Casimir inequalities for a spin-½ Heisenberg strip with four sites, one square and two pentagons per cell

Each cell n ∈ ℤ has spins aₙ, bₙ, cₙ and dₙ of length ½ (ħ = 1), and

H = Σₙ [aₙ·bₙ + aₙ·aₙ₊₁ + bₙ·bₙ₊₁ + bₙ·cₙ + dₙ·aₙ₊₁ + cₙ·dₙ].

Bound the ground-state energy per cell, e, in exact rationals by adding angular momenta.

Bounds and percentage ranges are rounded outwards (lower ends down, upper ends up), but a fraction's decimal after ≈ is rounded to the nearest. The gap and percentages come from the printed bounds.

Averaged over n, let x = ⟨aₙ·bₙ⟩, y = ⟨aₙ·aₙ₊₁ + bₙ·bₙ₊₁⟩/2, z = ⟨bₙ·cₙ + dₙ·aₙ₊₁⟩/2 and u = ⟨cₙ·dₙ⟩, so that e = x + 2y + 2z + u. A block here is two groups of spins, with one coupling inside each and one between them. The pairs in a group of total length A add up to [A(A + 1) − Σs(s + 1)]/2, and groups of lengths A ≥ B have a scalar product in [−B(A + 1), AB]. A block's lowest level, averaged over its images under the lattice's symmetries, is a linear inequality on the means, and a linear program combines these.

Single bonds give x ≥ −3/4, y ≥ −3/4, z ≥ −3/4 and u ≥ −3/4, so e ≥ −3/4 − 3/2 − 3/2 − 3/4 = −9/2 = −4.5.

Blocks of three spins:
- a₁·(b₁ + a₂) ≥ −½×(1 + 1), so x + y ≥ −1 (the last optimum had −3/2).
- a₂·(a₁ + d₁) ≥ −½×(1 + 1), so y + z ≥ −1 (was −3/2).
- c₁·(b₁ + d₁) ≥ −½×(1 + 1), so z + u ≥ −1 (was −3/2).
Then e = (x + y) + (y + z) + (z + u) ≥ −1 − 1 − 1 = −3. An optimal point is x = −1/2, y = −1/2, z = −1/2, u = −1/2.

Blocks of four spins:
- a₂·(a₁ + b₂ + a₃) ≥ −½×(3/2 + 1), so x + 2y ≥ −5/4 (was −3/2).
- b₁·(a₁ + c₁ + b₂) ≥ −½×(3/2 + 1), so x + y + z ≥ −5/4 (was −3/2).
- a₂·(a₁ + d₁ + a₃) ≥ −½×(3/2 + 1), so 2y + z ≥ −5/4 (was −3/2).
Then e = (1/3)(x + 2y) + (2/3)(x + y + z) + (1/3)(2y + z) + (z + u) ≥ −5/12 − 5/6 − 5/12 − 1 = −8/3 ≈ −2.6667. An optimal point is x = −5/12, y = −5/12, z = −5/12, u = −7/12.

Blocks of five spins:
- a₂·(a₁ + d₁ + b₂ + a₃) ≥ −½×(2 + 1), so x + 2y + z ≥ −3/2 (was −5/3).
Then e = (x + 2y + z) + (z + u) ≥ −3/2 − 1 = −5/2 = −2.5. An optimal point is x = −3/4, y = −1/4, z = −1/4, u = −3/4. Such blocks of six gain nothing in x, y, z and u alone.

Bring in the uncoupled p = ⟨aₙ·cₙ + dₙ·bₙ₊₁⟩/2, q = ⟨bₙ·dₙ + cₙ·aₙ₊₁⟩/2 and r = ⟨aₙ·dₙ + cₙ·bₙ₊₁⟩/2, which must cancel in the end:
- With b₁ + c₁ of length 0 or 1, 2 (b₁ + c₁)·(a₁ + d₁ + b₂) + 5 b₁·c₁ is at least 0 − 15/4 = −15/4 or −5 + 5/4 = −15/4, so 2x + 2y + 5z + 2u + 2p + 2q + 2r ≥ −15/4.
- With a₁ + b₁ + d₁ of length ½ or 3/2, 3 c₁·(a₁ + b₁ + d₁) + a₁·b₁ + a₁·d₁ + b₁·d₁ is at least −9/4 − 3/4 = −3 or −15/4 + 3/4 = −3, so x + 3z + 3u + 3p + q + r ≥ −3.
- With a₁ + b₁ of length 0 or 1, −2 d₁·(a₁ + b₁) + a₁·b₁ is at least 0 − 3/4 = −3/4 or −1 + 1/4 = −3/4, so x − 2q − 2r ≥ −3/4.
- With a₁ + a₂ of length 0 or 1, −2 c₁·(a₁ + a₂) + a₁·a₂ is at least 0 − 3/4 = −3/4 or −1 + 1/4 = −3/4, so y − 2p − 2q ≥ −3/4.
- (b₁ + c₁ + d₁)² ≥ 3/4 (spin ½ or more) puts its three pairs' sum at or above (3/4 − 3×3/4)/2, so z + u + q ≥ −3/4.
Then e = (5/8)(x + 2y + z) + (1/16)(2x + 2y + 5z + 2u + 2p + 2q + 2r) + (1/8)(x + 3z + 3u + 3p + q + r) + (1/8)(x − 2q − 2r) + (3/16)(2y + z) + (1/4)(y − 2p − 2q) + (1/2)(z + u + q) ≥ −15/16 − 15/64 − 3/8 − 3/32 − 15/64 − 3/16 − 3/8 = −39/16 = −2.4375. An optimal point is x = −1/4, y = −1/2, z = −1/4, u = −11/16, p = −1/16, q = 3/16, r = 1/16.

All two-group blocks of up to six among nine consecutive spins (ordered a₁, b₁, c₁, d₁, a₂, …), with 20 unknowns, give e ≥ −2.2384 from 17 inequalities, a separate certificate that is not printed. The uncoupled p, q and r were picked with hindsight, by trying subsets of the means in this program's certificate.

From above, take products of blocks in which two groups at full length are coupled to their least total spin. The projection theorem gives the moments, and a bond between blocks has their product. Periods of 1 and 2 cells were searched.
- Single spins, repeated every two cells: point a₁, c₁, b₂, d₂ up and b₁, d₁, a₂, c₂ down. Then x = −1/4, y = −1/4, z = (−2×1/4 + 2×1/4)/4 = 0 and u = −1/4, so e ≤ −1.
- Pairs, repeated every cell: couple a₁ with b₁ to a singlet, so that ⟨a₁·b₁⟩ = −3/4; likewise c₁ with d₁. Then x = −3/4, y = 0, z = 0 and u = −3/4, so e ≤ −3/2 = −1.5.
- Up to five spins, repeated every two cells: couple a₁ + b₂ (spin 1) with b₁ + a₂ (spin 1) to a singlet, so that, for example, ⟨a₁·b₁⟩ = −1/2; couple c₁ with d₁ to a singlet, so that ⟨c₁·d₁⟩ = −3/4; likewise c₂ with d₂. Then x = −1/2, y = (−2×1/2 + 2×0)/4 = −1/4, z = 0 and u = −3/4, so e ≤ −7/4 = −1.75.

Numerically, locally translation-invariant density matrices on 11 spins certify e ≥ −2.079 (1 s for the best cluster tried), and a matrix-product state of bond dimension 32 certifies e ≤ −2.000 (0.7 s). The gap between the rational bounds −2.2384 (from all two-group blocks) and −7/4 is 0.488, about 24% of |e| ≈ 2.000. By the numerical bounds, the rational lower bound's own error is 32 to 49% of that gap.

The matrix-product state has x = −0.425, y = −0.329, z = −0.103, u = −0.711, p = 0.015, q = 0.089 and r = −0.031 (uncertified). Its excess over −39/16 is the sum of each inequality's slack times its multiplier:

inequality | slack | multiplier | product
x + 2y + z ≥ −3/2 | 0.314 | 5/8 | 0.196
2x + 2y + 5z + 2u + 2p + 2q + 2r ≥ −15/4 | 0.451 | 1/16 | 0.028
x + 3z + 3u + 3p + q + r ≥ −3 | 0.236 | 1/8 | 0.030
x − 2q − 2r ≥ −3/4 | 0.209 | 1/8 | 0.026
2y + z ≥ −5/4 | 0.489 | 3/16 | 0.092
y − 2p − 2q ≥ −3/4 | 0.213 | 1/4 | 0.053
z + u + q ≥ −3/4 | 0.025 | 1/2 | 0.013

These products, from the rounded means, add up to 0.438.

With coupling J on the u bonds, e = x + 2y + 2z + Ju. Leaving out the uncoupled pairs, the inequalities above give:

J | optimal x, y, z, u | e ≥
0 to 1 | −1/4, −1/4, −3/4, −1/4 | −9/4 − (1/4)J
1 to 4 | −3/4, −1/4, −1/4, −3/4 | −7/4 − (3/4)J